The kinetic energy of divinyl ether from energy bounds alone

Divinyl ether, C₄H₆O, is the planar all-trans zigzag CH₂–CH–O–CH–CH₂, numbered 1 to 5 in that order. Its chain bonds lie in the yz plane at ±30° to +y, with the even atoms towards +z, and all its angles are 120°. Its bonds, and their symmetric copies, are C1–C2 = 1.34, C2–O3 = 1.36 and C–H = 1.09 Å. Ĥ is the Coulomb Hamiltonian of 6 π electrons (32 more are frozen) in 5 orbitals: π₁² π₂² π₃² of Hartree–Fock (RHF) in cc-pVDZ, and the 2 virtual π combinations closest to the STO-3G space. Its rounded integrals define a finite-basis problem, not the continuum one. Energies are in mEh, with totals counted from E(RHF) = −229.778 Eh. The Fock levels are π₁ −621 (70% on O3), π₂ −390, π₃ −320 (28% each on C1 and C5), π₄ 271 and π₅ 316 (26% each on C2 and C4). Percentages are uncertified weights of orbitals on atoms and, below, of vectors in excitations i → a of the RHF determinant (only the largest are listed).

ψ is the lowest of 28 ¹A₁ states (in C₂v), and A is the kinetic energy, ½Σp² over the 6 active electrons (in Eh). Operators are projected on these states. Enclose ⟨A⟩ in ψ from the concavity of the lowest energy of Ĥ + λA, using a sharp floor under the second level and these trial states, found anew at each λ in fixed orbitals: Ritz vectors in the Hartree–Fock determinant's Krylov spaces. Bounds are rounded outwards. Widths are taken from the printed bounds; other table entries, intermediate steps and diagnostics use unrounded values.

As exceptions, the worked example's bounds on ⟨A⟩, its δ, each λ* and ratios quoted in the text come from the printed numbers. The Ritz bound U is rounded up, and Temple's L down.

Shell by shell, RHF gives 2×1.846 (π₁) + 2×1.026 (π₂) + 2×1.410 (π₃) ≈ 8.56. A's spectrum lies between A₋ = 7.41 and A₊ = 13.29. With ψ as a trial state, the lowest ¹A₁ level of Ĥ + λ(A − 8.56) obeys E₀(λ) ≤ E₀(0) + λ(⟨A⟩ − 8.56). So ⟨A⟩ is enclosed by a Ritz bound U ≥ E₀(0) and Temple's L = E − σ²/(β − E) ≤ E₀(±λ), where E and σ are a trial state's mean energy and spread. β is the second level (at λ = 0, 22% π₃² → π₄²) rounded down, and is proved by an untimed Cholesky factorization after lifting the lowest state. λ is in mEh per Eh.

Krylov 4 (4 functions) has U = −51.669. At λ = 10, L = −50.2781 − 8.8415²/(368 + 50.2781) > −50.466, so ⟨A⟩ ≥ 8.56 + (−50.466 + 51.669)/10 ≈ 8.680. At λ = −10, L = −53.3777 − 10.267²/(338 + 53.3777) ≈ −53.648, so ⟨A⟩ ≤ 8.56 + (−51.669 + 53.648)/10 ≈ 8.758.
λ | E | σ | β | L | ⟨A⟩
−50 | −63.581 | 14.0 | 266 | −64.176 | ≤ 8.811
−20 | −55.412 | 11.1 | 321 | −55.742 | ≤ 8.764
−10 | −53.378 | 10.3 | 338 | −53.648 | ≤ 8.758
−5 | −52.484 | 9.86 | 346 | −52.728 | ≤ 8.772
−2 | −51.986 | 9.63 | 351 | −52.216 | ≤ 8.834
0 | −51.670 | 9.48 | 354 | −51.892 | –
2 | −51.367 | 9.34 | 357 | −51.581 | ≥ 8.604
5 | −50.935 | 9.14 | 361 | −51.138 | ≥ 8.666
10 | −50.278 | 8.84 | 368 | −50.466 | ≥ 8.680
20 | −49.192 | 8.43 | 381 | −49.358 | ≥ 8.675
50 | −47.675 | 9.06 | 414 | −47.853 | ≥ 8.636

Summed over excited states, the uncertified curvature −E₀″(0) is χ = 2×0.527²/476 (62% π₃ → π₅) + 2×0.487²/668 (70% π₁ → π₅) + 2×0.414²/714 (36% π₃² → π₄²) + 2×0.321²/795 (26% π₃² → π₅²) + … ≈ 0.00321. If the uncertainty δ = U − L(0) = 0.223 and χ stayed constant, ±λ would give a width of 2δ/λ + χλ, which is least, 0.076, at λ* = √(0.446/0.00321) ≈ 12. Of the actual 0.078, rounding aside, about 42% comes from curvature, 36% from the errors of L and the rest from the error of U. Upper bounds E cannot replace L: doing so at λ = ±0.5 would claim [8.7140, 8.7156], and miss the true 8.7167.

For each trial space, trying round λ in a range set by λ*, the excitation gap and A's spread, and with the width in units of 0.152, the distance from RHF's 8.565 to the uncertified true 8.717:
trial | dimension | ms each | δ | λ* | best λ tried | lower | upper | width
RHF | 1 | <0.1 | 110 | 260 | 200, −100 | 7.9 | 11.5 | 24
Krylov 2 | 2 | 0.1 | 14 | 93 | 100, −50 | 8.47 | 9.34 | 5.7
Krylov 4 | 4 | 0.2 | 0.22 | 12 | ±10 | 8.680 | 8.758 | 0.51
Krylov 6 | 6 | 0.3 | 0.0055 | 1.9 | ±2 | 8.710 | 8.723 | 0.086
Krylov 8 | 8 | 0.4 | 8.1×10⁻⁵ | 0.22 | ±0.2 | 8.7159 | 8.7175 | 0.011

From Krylov 4 to Krylov 8, δ shrinks 2700-fold and the width 49-fold. The RHF value, 8.56457, is first excluded by Krylov 4, and Krylov 8 proves that correlation in this space raises ⟨A⟩ by 0.1513 to 0.1530 Eh. Of the uncertified shift, 0.152, changes of occupation (chiefly π₁ −0.007, π₂ −0.064, π₃ −0.064, π₄ +0.072 and π₅ +0.063) supply 0.125. The other 0.027 is off-diagonal, A_pq times the density matrix, with its largest terms from π₁–π₃ (2×0.609×0.0188 ≈ 0.023), π₃–π₅ (2×0.334×0.0155 ≈ 0.010) and π₁–π₅ (2×0.498×(−0.00628) ≈ −0.0063).

Varying C2–O3, with new orbitals but λ kept near its best value above, Krylov 8 gives:
C2–O3 | RHF value | β − U | δ | λ | lower | upper
1.20 Å | 8.59 | 389 | 0.00024 | ±0.5 | 8.7343 | 8.7373
1.36 Å | 8.56 | 406 | 8.1×10⁻⁵ | ±0.2 | 8.7159 | 8.7175
1.50 Å | 8.58 | 416 | 3.1×10⁻⁵ | ±0.2 | 8.73597 | 8.73681
1.60 Å | 8.61 | 420 | 1.6×10⁻⁵ | ±0.1 | 8.76398 | 8.76454

So ⟨A⟩ is lower at 1.36 Å than at any other value shown.